Rydberg blockade on an 18-site patch of the kagome lattice, at detuning Δ = 1

18 atoms sit on a triangular grid of spacing 1 (dots are empty):
   .   1   .   .
 .   2   3   4   .
   5   .   6   .
 7   8   9  10  11
   .  12   .  13
 .  14  15  16  17
   .   .  18   .
A radius of 2.3 blockades 76 pairs. No such pair may be doubly excited. In units of half the Rabi frequency, H = −Σ σˣᵢ − Δk on the allowed configurations, where k counts excited atoms and Δ = 1. Bound the lowest energy E₀.

Bounds, including those on Hψ/ψ, ⟨k⟩ and the cliques' levels, are rounded outwards (lower ones down, upper ones up). Widths come from the printed bounds.

Keeping the blockade only inside the cliques {1,2,3,5,6}, {4,10,11}, {7,8,9,12,14}, {13,15,16,17,18} enlarges the space, which can only lower the energy. Each clique is then a superatom whose drive grows as √size, with lowest level −(1 + √(1 + 4×5))/2 > −2.792 and −(1 + √(1 + 4×3))/2 > −2.303, so E₀ ≥ −3×2.792 − 2.303 = −10.679.

Off-diagonal elements are ≤ 0, so E₀ ≥ min Hψ/ψ for any ψ > 0 (Barta). The N(k) configurations with k excitations leave at most F(k) atoms free to be excited. Take ψ = 0.6ᵏ. Then Hψ/ψ (last column) is lowest for an excited set that leaves the most free:
k | N | such a set | its free atoms | F | −k/0.6 − k − 0.6F ≥
0 | 1 | {} | {1…18} | 18 | −10.8
1 | 18 | {1} | {7…18} | 12 | −9.87
2 | 77 | {1,7} | {10,11,13,15,16,17,18} | 7 | −9.54
3 | 79 | {1,7,11} | {15,18} | 2 | −9.2
4 | 8 | {1,7,10,18} | {} | 0 | −10.67
So this ψ gives E₀ ≥ −10.80. From above, ψ = 0.55ᵏ weights the rows by N×0.3025ᵏ ≈ 1, 5.45, 7.05, 2.19, 0.0670. The unrounded weights give ⟨k⟩ ≥ 1.674, so E₀ ≤ −(1 + 2/0.55)⟨k⟩ ≤ −7.76.

Now let ψ be any function of k. Barta gives E₀ ≥ −9.62 if every ratio r(k) = ψ(k+1)/ψ(k) has F(k)r(k) ≤ 9.62 − k − k/r(k−1). Rounding each down:
  r(0) = 9.62/18 → 0.534
  r(1) = (9.62 − 1 − 1/0.534)/12 → 0.562
  r(2) = (9.62 − 2 − 2/0.562)/7 → 0.58
  r(3) = (9.62 − 3 − 3/0.58)/2 → 0.723
and finally 9.62 − 4 − 4/0.723 ≈ 0.087 ≥ 0. This is a tridiagonal eigenproblem with squared off-diagonals (k+1)F(k) = 18, 24, 21, 8. Rayleigh's upper bound replaces F(k) by its mean (k+1)N(k+1)/N(k), giving 18, 2²×77/18 ≈ 17.1, 3²×79/77 ≈ 9.23, 4²×8/79 ≈ 1.62.

Barta's and Rayleigh's bounds, each optimized separately, with parameters counted after symmetry and widths relative to the 4.1424 that driving provably gains below −4:
  ψ(k), from the two tridiagonal eigenvalues (4 parameters): [−9.6113, −7.8460], 43%
  a factor per excited atom (18 parameters): [−10.0640, −8.0527], 49%
  × a function of k (21 parameters): [−8.8365, −8.0880], 18%
  × a factor per free atom (39 parameters, 0.1 s): [−8.3391, −8.1345], 4.9%
  × pair factors at distance 2 in the blockade graph (92 parameters, 0.2 s): [−8.2308, −8.1392], 2.2%
  eigenvector (all 183 configurations): [−8.1425, −8.1424]

Elsewhere ψ(k) gives [−3.51, −3.21] at Δ = −4, [−7.68, −6.36] at Δ = 0, [−12.03, −9.88] at Δ = 2 and [−80.41, −80.08] at Δ = 20. For large Δ the ends approach −4Δ − 8/Δ and −4Δ − 1.62/Δ.